Sharing the field among bonds: the XYZ model in a field on an infinite decorated chain of three sites per cell

Each site has a spin ½ with Pauli matrices X, Y, Z, and a string is a product of these. H is the sum of h over all shifts of the site numbers by multiples of 3. Enclose the ground-state energy per cell, e₀, for
  (a) h = −3X₁X₃ − Y₁Y₃ + 2X₂X₃ − Y₂Y₃ + Z₂Z₃ + 2X₃X₆ + Y₃Y₆ − 6Z₁ − 3Z₂ − 3Z₃
  (b) h = 2X₁X₃ − Y₁Y₃ + 2X₂X₃ − Y₂Y₃ − 5X₃X₆ − Z₃Z₆ − 8Z₁ − 8Z₂ − 4Z₃
  (c) h = −4X₁X₃ − Y₁Y₃ − 4X₂X₃ − Y₂Y₃ − 4X₃X₆ − Y₃Y₆ − 2Z₁ − 2Z₂ − 8Z₃

Bounds are rounded outwards (lower ones down, upper ones up). Percentages come from the rounded numbers as printed.

(a) Giving each term its own lowest eigenvalue, e₀ ≥ −23. On one bond, ZZ = q = ±1 is conserved, so YY = −qXX and the second Z is q times the first. That leaves two anticommuting strings, so xXX + yYY + zZZ with fields −b and −b′ has the lowest level qz − √((x − qy)² + (b + qb′)²), listed below for q = 1 and then −1. Each site's field may be divided among its bonds so as to raise the total. Split h, up to shifts, into the left sides of
  −3X₁X₃ − Y₁Y₃ − 6Z₁ − (1/2)Z₃ ≥ min(−√(2² + (13/2)²), −√(4² + (11/2)²)) = −√185/2
  2X₂X₃ − Y₂Y₃ + Z₂Z₃ − 3Z₂ − (1/2)Z₃ ≥ min(1 − √(3² + (7/2)²), −1 − √(1² + (5/2)²)) = −1 − √29/2
  2X₃X₆ + Y₃Y₆ − Z₃ − Z₆ ≥ min(−√(1² + 2²), −√(3² + 0²)) = −3
So e₀ ≥ −4 − √29/2 − √185/2 ≥ −13.4934.

For an upper bound, start from the state with Z₁ = Z₂ = Z₃ = 1, repeated every three sites. With c = cos θ and s = sin θ, U = exp(iθG/2) has U†PU = cP + i·sPG if P anticommutes with G. Apply U, with all its repeats, in turn for
  G = Y₂X₃, c₁ = 15/17, s₁ = 8/17
  G = Y₁X₃, c₂ = 24/25, s₂ = −7/25
Only products of the fixed strings have nonzero means in the starting state, so ⟨X₁X₃⟩ = −s₂ = 7/25, ⟨Y₁Y₃⟩ = c₁s₂ = −21/85, ⟨X₂X₃⟩ = −s₁ = −8/17, ⟨Y₂Y₃⟩ = s₁c₂ = 192/425, ⟨Z₂Z₃⟩ = ⟨Z₁⟩ = c₂ = 24/25, ⟨X₃X₆⟩ = ⟨Y₃Y₆⟩ = 0, ⟨Z₂⟩ = c₁ = 15/17, ⟨Z₃⟩ = c₁c₂ = 72/85. This gives ⟨h⟩ = −3·(7/25) + 21/85 + 2·(−8/17) − 192/425 + 24/25 − 6·(24/25) − 3·(15/17) − 3·(72/85) = −5089/425 ≤ −11.9741.

Hence −13.4934 ≤ e₀ ≤ −11.9741, a gap of 13% of the trial energy's depth below the spectrum's mean (at 0). A ring of 12 sites gives −12.821 (uncertified).

(b) Term by term, e₀ ≥ −32. Split h, up to shifts, into the left sides of
  2X₁X₃ − Y₁Y₃ − 8Z₁ ≥ min(−√(3² + 8²), −√(1² + 8²)) = −√73
  2X₂X₃ − Y₂Y₃ − 8Z₂ + (1/2)Z₃ ≥ min(−√(3² + (15/2)²), −√(1² + (17/2)²)) = −√293/2
  −5X₃X₆ − Z₃Z₆ − 2Z₃ − (5/2)Z₆ ≥ min(−1 − √(5² + (9/2)²), 1 − √(5² + (1/2)²)) = −1 − √181/2
So e₀ ≥ −1 − √73 − √181/2 − √293/2 ≥ −24.8295.

For an upper bound, take the state (unnormalized, with Z = 1 on ↑), repeated every three sites:
  7|↑↑↑⟩ + 4|↑↑↓⟩ − |↑↓↑⟩ − |↑↓↓⟩ − |↓↑↑⟩ − |↓↑↓⟩ on sites 1, 2 and 3, with ⟨Z₁⟩ = ⟨Z₂⟩ = 65/69, ⟨X₃⟩ = 20/23, ⟨Z₃⟩ = 11/23, ⟨X₁X₃⟩ = ⟨X₂X₃⟩ = −22/69, ⟨Y₁Y₃⟩ = ⟨Y₂Y₃⟩ = 2/23
A term's mean is the product of its parts' means in the blocks. This gives ⟨h⟩ = 2·(−22/69) − 2/23 + 2·(−22/69) − 2/23 − 5·(20/23)·(20/23) − (11/23)·(11/23) − 8·(65/69) − 8·(65/69) − 4·(11/23) ≤ −22.4442.

Hence −24.8295 ≤ e₀ ≤ −22.4442, a gap of 11% of the trial energy's depth below the spectrum's mean (at 0). A ring of 12 sites gives −23.087.

(c) Term by term, e₀ ≥ −27. Split h, up to shifts, into the left sides of
  −4X₁X₃ − Y₁Y₃ − 2Z₁ − 2Z₃ ≥ min(−√(3² + 4²), −√(5² + 0²)) = −5
  −4X₂X₃ − Y₂Y₃ − 2Z₂ − 2Z₃ ≥ −5
  −4X₃X₆ − Y₃Y₆ − 2Z₃ − 2Z₆ ≥ −5
So e₀ ≥ −15.

Both values of q tie on every bond, as these fields are tuned to make a product state exact. With ⟨Z⟩ = 1/2 and ⟨X⟩ = √3/2 on every site, ⟨h⟩ = −12·(3/4) − 12·(1/2) = −15. The bounds meet, so e₀ = −15.